The transverse-field Ising model on a 12-site fragment of the body-centred cubic lattice, at Γ = 3

With Pauli matrices on 12 sites, H = C − Γ Σ Xᵢ and C = Σ J ZᵢZⱼ over 20 bonds:
J = −1 on 1–5, 1–7, 2–5, 2–6, 2–7, 2–8, 3–6, 3–8, 4–7, 4–8, 5–9, 5–10, 5–11, 6–9, 6–11, 6–12, 7–10, 7–11, 8–11, 8–12
Bound the lowest energy E₀.

Bounds are rounded outwards (lower ones down, upper ones up), and the values g(b) are rounded down before they are summed. Errors come from the printed bounds.

C is least, −20, in 2 configurations, such as all up. So −20 − 12×3 = −56 ≤ E₀ ≤ −36, the energy with every X = 1. Give each site half of its bonds' energy, of size at most ½Σ|J|. Xᵢ anticommutes with that, so E₀ ≥ −6×√(3² + 1²) − 2×√(3² + 2²) − 4×√(3² + 2.5²) ≥ −41.806.

No off-diagonal element is positive, so E₀ ≥ min Hψ/ψ over configurations, for any ψ > 0 (Barta). Take ψ = r^(C/2) with r = 0.856. If flipping site i raises C by 2bᵢ, then Hψ/ψ = Σ g(bᵢ) with g(b) = −b/2 − 3×0.856ᵇ, which is at least −3.879 at b = 5, −3.611 at 4, −3.382 at 3, −3.199 at 2, −3.068 at 1, −3 at 0, −3.005 at −1, −3.095 at −2, −3.283 at −3, −3.588 at −4, −4.028 at −5. The worst configuration at each value of C:
C | configurations | down spins of the worst | Hψ/ψ
−20 | 2 | {} | 4g(5) + 2g(4) + 6g(2) ≥ −41.932
−16 | 12 | {1} | 2g(5) + 2g(4) + 2g(3) + 5g(2) + g(−2) ≥ −40.834
−12 | 34 | {1,10} | 2g(5) + 2g(4) + 4g(2) + 2g(1) + 2g(−2) ≥ −40.102
−10 | 64 | {5} | 3g(5) + 5g(2) + 3g(0) + g(−5) ≥ −40.66
−8 | 96 | {1,4,10} | g(5) + 2g(4) + g(3) + 3g(2) + g(1) + g(−1) + 3g(−2) ≥ −39.438
−6 | 320 | {3,5} | g(5) + 2g(3) + 4g(2) + 3g(0) + g(−2) + g(−5) ≥ −39.562
−4 | 348 | {1,5,7} | 2g(5) + 3g(2) + 4g(0) + g(−2) + 2g(−3) ≥ −39.016
−2 | 640 | {1,6,10} | g(5) + 3g(2) + 2g(1) + 3g(0) + 2g(−2) + g(−5) ≥ −38.83
0 | 1064 | {5,7} | 2g(5) + 2g(2) + 4g(0) + 2g(−2) + 2g(−5) ≥ −40.402
2 | 640 | {1,5,6,7,10} | g(5) + 2g(2) + 3g(0) + 2g(−1) + 3g(−2) + g(−5) ≥ −38.6
4 | 348 | {3,5,7} | 2g(3) + g(2) + 4g(0) + 3g(−2) + 2g(−5) ≥ −39.304
6 | 320 | {1,5,6,7} | g(5) + g(2) + 3g(0) + 4g(−2) + 2g(−3) + g(−5) ≥ −39.052
8 | 96 | {1,4…8,10} | 3g(2) + g(1) + g(−1) + 3g(−2) + g(−3) + 2g(−4) + g(−5) ≥ −39.442
10 | 64 | {5,6,7} | g(5) + 3g(0) + 5g(−2) + 3g(−5) ≥ −40.438
12 | 34 | {1,5,6,7,8,10} | 2g(2) + 2g(−1) + 4g(−2) + 2g(−4) + 2g(−5) ≥ −40.02
16 | 12 | {1,5,6,7,8} | g(2) + 5g(−2) + 2g(−3) + 2g(−4) + 2g(−5) ≥ −40.472
20 | 2 | {5,6,7,8} | 6g(−2) + 2g(−4) + 4g(−5) ≥ −41.858
So Barta's bound is E₀ ≥ −41.932.

The eigenvector certifies −38.06668 ≤ E₀ ≤ −38.06667. It has mean X ≈ 0.91, and weight ≈ 0.029 on the 2 minima of C. Optimized Barta and Rayleigh bounds, with sizes counted after symmetry, and errors from that upper end relative to the 2.06667 that it gains below −36:
  log ψ ∝ C (1 parameter): −41.909 (186%) and −37.935 (6.4%)
  a weight per bond (3 parameters): −41.749 (178%) and −37.940 (6.1%)
  + ZᵢZⱼ at distance 2 (11 parameters): −38.928 (42%) and −38.053 (0.66%)
  + all ZᵢZⱼ (15 parameters): −38.484 (20%) and −38.0620 (0.23%)
  + any function of each bᵢ (20 parameters): −38.254 (9.1%) and −38.0652 (0.071%)
Minimizing ⟨H⟩ subject only to ⟨O†O⟩ ≥ 0 needs no enumeration. It gives −38.276 (10%; 49 moments) with O spanned by 1 and single Paulis, −38.276 (10%; 89 moments) with bond ZZ too and −38.079 (0.60%; 460 moments, 0.7 s) with all bond strings.

The two simple lower bounds at other fields, each retuned:
Γ | anticommutation ≥ | r | Barta ≥ | E₀ ≤
0.25 | −20.27 | 0.515 | −20.47 | −20.13
1 | −23.73 | 0.7011 | −24.12 | −22.10
10 | −121.93 | 0.9516 | −121.95 | −120.50